Blume–Capel model on the simple cubic lattice, with J₁, J₃, h and D

The infinite simple cubic lattice consists of the integer points (x, y, z), with metric R² = x² + y² + z². Each site has a spin S = 0 or ±1, and H = Σ J SᵢSⱼ + Σ D Sᵢ² − Σ h Sᵢ, counting each pair once, with couplings labelled by symmetry class.

class | R² | example | pairs per site
1 | 1 | (0,0,0) to (1,0,0) | 3
3 | 3 | (0,0,0) to (1,1,1) | 4

Bound the ground-state energy per site, E₀, for (J₁, J₃, h, D) = (3, −1, 14, 2), (−3, 1, 3, 3), (5, −1, 25, 9), (3, −1, 1, 3), (5, −2, 10, 10), (−3, 2, 5, −1) and (3, 1, 2, 1).

With spatial averages M = ⟨S⟩, Q = ⟨S²⟩ and C = ⟨SᵢSⱼ⟩, the energy per site is E = 3J₁C₁ + 4J₃C₃ − hM + DQ. An inequality that holds in every state of a small cluster can be averaged over all the cluster's symmetry images. That makes it a linear constraint on these moments in any configuration, periodic or not. Below, a, b, c, … are the values on a cluster's sites, in order, and brackets give the classes of their pairs. Each step adds a constraint that the last optimum violates, and minimizes E again. The steps were picked from a wider search, with the final certificate known.

For (3, −1, 14, 2), E = −14M + 2Q + 9C₁ − 4C₃. Term by term, E ≥ −27 at the moments (M, Q, C₁, C₃) = (1, 0, −1, 1).
On the site a (0,0,0), the integer N = a has ⟨N⟩ = M and ⟨N²⟩ = Q, so N(N−1) ≥ 0 gives L₁ = −M + Q ≥ 0. It was −1 at the last optimum; now linear programming gives E ≥ −25 at (1, 1, −1, 1).
On (0,0,0), (1,0,0) [in class 1], (a+b−1)(a+b−2) ≥ 0 gives L₂ = 1 − 3M + Q + C₁ ≥ 0. It was −2; now E ≥ −47/3 at (1/3, 1, −1, 1).
On the sites of L₂, (a+b)(a+b−1) ≥ 0 gives L₃ = −M + Q + C₁ ≥ 0. It was −1/3; now E ≥ −27/2 at (1/2, 1, −1/2, 1).
On the sites of L₂, −a − b + ab ≥ −1 in all 3² states, so L₄ = 1 − 2M + C₁ ≥ 0. It was −1/2; now E ≥ −11 at (0, 1, −1, 1).
On the tetrahedron a (0,0,0), b (1,0,0), c (0,1,0), d (1,1,1) [ab, ac in class 1; bc, bd, cd in a further class 2, with R² = 2; ad in 3], N = 3a+2b+2c−d has ⟨N⟩ = 6M and ⟨N²⟩ = 18Q + 24C₁ − 6C₃, so (N−1)(N−2) ≥ 0 gives L₅ = 1 − 9M + 9Q + 12C₁ − 3C₃ ≥ 0. It was −5; now E ≥ −29/3 at (1/3, 1, −1/3, 1).
On a (0,0,0), b (1,0,0), c (0,1,0), d (0,0,1), e (1,1,1) [ab, ac, ad in 1; bc, bd, be, cd, ce, de in 2; ae in 3], N = 2a+b+c+d−e has ⟨N⟩ = 4M and ⟨N²⟩ = 8Q + 12C₁ − 4C₃, so (N−1)(N−2) ≥ 0 gives L₆ = 1 − 6M + 4Q + 6C₁ − 2C₃ ≥ 0. It was −1; now E ≥ −9 at (1/2, 1, 0, 1).
The certificate is E + 9 = 5L₄ + (2/3)L₆ + (2/3)(1 − Q) + (8/3)(1 − C₃), in which no term is negative. From above, a search of periodic cells suggests S = −1 at (0,0,0); otherwise S = +1, with periods (1,1,1), (1,−1,1), (−1,1,1) (4-site cell). Per cell SᵢSⱼ sums to 0 over 12 and 16 over 16 pairs, which matches the optimum, so E₀ = −9.
Relative to the ordering energy (a uniformly random configuration’s energy minus this one’s), 4/3 + 9 = 31/3, the gap went 174%, 155%, 65%, 44%, 19%, 6.5%, 0, and dropping one constraint reopens it to 12% (L₄) or 6.5% (L₆). For general couplings the multipliers are h − 3J₁ on L₄, (6J₁ − h)/6 on L₆, (12J₁ − 2h − 3D)/3 on (1 − Q) and (h − 6J₁ − 12J₃)/3 on (1 − C₃). Varying h alone, the proof holds for 9 ≤ h ≤ 15.

For (−3, 1, 3, 3), E = −3M + 3Q − 9C₁ + 4C₃. With L₁ to L₆, E ≥ −13 at (1, 1, 1, −1).
On (0,0,0), (1,1,1) [in class 3], (a+b)(a+b−1) ≥ 0 gives L₇ = −M + Q + C₃ ≥ 0. It was −1; now E ≥ −10 at (0, 1, 1, −1).
On the sites of L₅, N = 3a−2b−2c+d has ⟨N⟩ = 0 and ⟨N²⟩ = 18Q − 24C₁ + 6C₃, so N(N−1) ≥ 0 gives L₈ = 3Q − 4C₁ + C₃ ≥ 0. It was −2; now E ≥ −46/7 at (6/7, 1, 5/7, −1/7).
On the sites of L₇, (a+b−1)(a+b−2) ≥ 0 gives L₉ = 1 − 3M + Q + C₃ ≥ 0. It was −5/7; now E ≥ −49/8 at (1/2, 1, 5/8, −1/2).
On the sites of L₇, −a − b + ab ≥ −1 in all 3² states, so L₁₀ = 1 − 2M + C₃ ≥ 0. It was −1/2; now E ≥ −11/2 at (0, 1, 1/2, −1).
On the sites of L₆, N = 2a−b−c−d+e has ⟨N⟩ = 0 and ⟨N²⟩ = 8Q − 12C₁ + 4C₃, so N(N−1) ≥ 0 gives L₁₁ = 2Q − 3C₁ + C₃ ≥ 0. It was −1/2; now E ≥ −5 at (1, 1, 1, 1).
The certificate is E + 5 = L₁₀ + 3L₁₁ + (1 − M) + 3(1 − Q). Take S = +1 everywhere. Per cell SᵢSⱼ sums to 3 over 3 and 4 over 4 pairs, which matches the optimum, so E₀ = −5.
Relative to the ordering energy, 2 + 5 = 7, the gap went 114%, 71%, 22%, 16%, 7.1%, 0, and dropping one constraint reopens it to 7.1% (L₁₁). Dropping just L₁₀ costs nothing. As C₁ = 1 + (1/3)L₁₀ − (1/3)L₁₁ − (2/3)(1 − M) − (2/3)(1 − Q), and C₁ ≤ 1 always, any configuration within ε of E₀ has 1 − (2/3)ε ≤ C₁ ≤ 1.

For (5, −1, 25, 9), E = −25M + 9Q + 15C₁ − 4C₃. With L₁ to L₁₁, E ≥ −46/5 at (7/10, 7/10, 2/5, 1).
On the sites of L₇, (b−a)(b−a−1) ≥ 0 gives L₁₂ = Q − C₃ ≥ 0. It was −3/10; now E ≥ −35/4 at (5/8, 5/8, 1/4, 5/8).
On the sites of L₆, N = 2a+b+c+d−e has ⟨N⟩ = 4M and ⟨N²⟩ = 8Q + 12C₁ − 4C₃, so (N−2)(N−3) ≥ 0 gives L₁₃ = 3 − 10M + 4Q + 6C₁ − 2C₃ ≥ 0. It was −1/2; now E ≥ −8 at (1/2, 1/2, 0, 0).
The certificate is E + 8 = L₁ + 3L₄ + (1/2)L₆ + (3/2)L₁₃. Take S = +1 where x + y + z ≡ 0 mod 2; otherwise S = 0 (2-site cell). Per cell SᵢSⱼ sums to 0 over 6 and 0 over 8 pairs, which matches the optimum, so E₀ = −8.
Relative to the ordering energy, 6 + 8 = 14, the gap went 8.6%, 5.4%, 0, and dropping one constraint reopens it to 3.6% (L₄) or 5.4% (L₁₃). Dropping just L₁ or L₆ costs nothing. The simpler choice of S = +1 everywhere has moments (1, 1, 1, 1), so the certificate's nonzero terms are L₆ = 3 and L₁₃ = 1, and it lies (1/2)·3 + (3/2)·1 = 3 above the lower bound.

For (3, −1, 1, 3), E = −M + 3Q + 9C₁ − 4C₃. With L₁ to L₁₃, E ≥ −85/9 at (−5/9, 1, −1, 1).
On the sites of L₂, (a+b)(a+b+1) ≥ 0 gives L₁₄ = M + Q + C₁ ≥ 0. It was −5/9; now E ≥ −15/2 at (−1/4, 1, −3/4, 1).
On the sites of L₅, N = 3a+2b+2c−d has ⟨N⟩ = 6M and ⟨N²⟩ = 18Q + 24C₁ − 6C₃, so N(N−1) ≥ 0 gives L₁₅ = −M + 3Q + 4C₁ − C₃ ≥ 0. It was −3/4; now E ≥ −6 at (−2/5, 1, −3/5, 1).
On the sites of L₅, N = 3a+2b+2c−d has ⟨N⟩ = 6M and ⟨N²⟩ = 18Q + 24C₁ − 6C₃, so N(N+1) ≥ 0 gives L₁₆ = M + 3Q + 4C₁ − C₃ ≥ 0. It was −4/5; now E ≥ −11/2 at (0, 1, −1/2, 1).
On the sites of L₆, N = 2a+b+c+d−e has ⟨N⟩ = 4M and ⟨N²⟩ = 8Q + 12C₁ − 4C₃, so N(N−1) ≥ 0 gives L₁₇ = −M + 2Q + 3C₁ − C₃ ≥ 0. It was −1/2; now E ≥ −32/7 at (−2/7, 1, −3/7, 1).
On the sites of L₆, N = 2a+b+c+d−e has ⟨N⟩ = 4M and ⟨N²⟩ = 8Q + 12C₁ − 4C₃, so N(N+1) ≥ 0 gives L₁₈ = M + 2Q + 3C₁ − C₃ ≥ 0. It was −4/7; now E ≥ −4 at (0, 1, −1/3, 1).
The certificate is E + 4 = 2L₁₇ + L₁₈ + 3(1 − Q) + (1 − C₃). Take S = −1 where y + z ≡ 0 mod 2; otherwise S = +1 (2-site cell). Per cell SᵢSⱼ sums to −2 over 6 and 8 over 8 pairs, which matches the optimum, so E₀ = −4.
Relative to the ordering energy, 2 + 4 = 6, the gap went 91%, 58%, 33%, 25%, 9.5%, 0, and dropping one constraint reopens it to 8.3% (L₁₇) or 9.5% (L₁₈). For general couplings the multipliers are (J₁ + h)/2 on L₁₇, (J₁ − h)/2 on L₁₈, 2J₁ − D on (1 − Q) and −J₁ − 4J₃ on (1 − C₃). Varying h alone, the proof holds for −3 ≤ h ≤ 3.

For (5, −2, 10, 10), E = −10M + 10Q + 15C₁ − 8C₃. With L₁ to L₁₈, E ≥ −17/4 at (1/4, 1, −1/4, 1).
On a (0,0,0), b (1,0,0), c (0,1,0), d (0,0,1), e (1,1,1), add these lines, whose means follow the arrows:
  e − (b + c + d) − 2a → −4M
  2a² → 2Q
  2(ab + ac + ad) → 6C₁
  −2ae → −2C₃
  bc + bd + cd − (be + ce + de) → 0, in class 2
Over 3⁵ states the least sum is −2, so L₁₉ = 1 − 2M + Q + 3C₁ − C₃ ≥ 0. It was −1/4; now E ≥ −7/2 at (1/4, 3/4, −1/6, 3/4).
The certificate is E + 7/2 = (1/2)L₆ + 3L₁₂ + L₁₇ + 3L₁₉. Take S = −1 at (0,0,0); S = 0 at (1,0,0); otherwise S = +1, with periods (1,1,1), (1,−1,1), (−1,1,1) (4-site cell). Per cell SᵢSⱼ sums to −2 over 12 and 12 over 16 pairs, which matches the optimum, so E₀ = −7/2.
Relative to the ordering energy, 20/3 + 7/2 = 61/6, the gap went 7.4%, 0, and dropping one constraint reopens it to 2.5% (L₆), 7.4% (L₁₂), 2.5% (L₁₇) or 7.4% (L₁₉). As C₃ = 3/4 + (1/4)L₆ − L₁₂ + (1/2)L₁₇ − L₁₉, any configuration within ε of E₀ has 3/4 − (1/3)ε ≤ C₃ ≤ 3/4 + (1/2)ε.

For (−3, 2, 5, −1), E = −5M − Q − 9C₁ + 8C₃. With L₁ to L₁₉, E ≥ −12 at (0, 1, 1/3, −1).
The certificate is E + 12 = (5/2)L₁₀ + 3L₁₁ + 7(1 − Q) + (5/2)(1 + C₃). Take S = −1 where z ≡ 0 mod 2; otherwise S = +1 (2-site cell). Per cell SᵢSⱼ sums to 2 over 6 and −8 over 8 pairs, which matches the optimum, so E₀ = −12.
Relative to the ordering energy, −2/3 + 12 = 34/3, dropping one constraint reopens the gap to 13% (L₁₁). Dropping just L₁₀ costs nothing. The simpler choice of S = +1 everywhere has moments (1, 1, 1, 1), so the certificate's nonzero term is 1 + C₃ = 2, and it lies (5/2)·2 = 5 above the lower bound.

For (3, 1, 2, 1), E = −2M + Q + 9C₁ + 4C₃. With L₁ to L₁₉, E ≥ −12 at (0, 1, −1, −1).
The certificate is E + 12 = 2L₃ + (1 − Q) + 7(1 + C₁) + 4(1 + C₃). Take S = −1 where x + y + z ≡ 0 mod 2; otherwise S = +1 (2-site cell). Per cell SᵢSⱼ sums to −6 over 6 and −8 over 8 pairs, which matches the optimum, so E₀ = −12.
For general couplings the multipliers are h on L₃, h − D on (1 − Q), 3J₁ − h on (1 + C₁) and 4J₃ on (1 + C₃). Varying h alone, the proof holds for 1 ≤ h ≤ 9.

The searches whose results were kept took 0.6 s.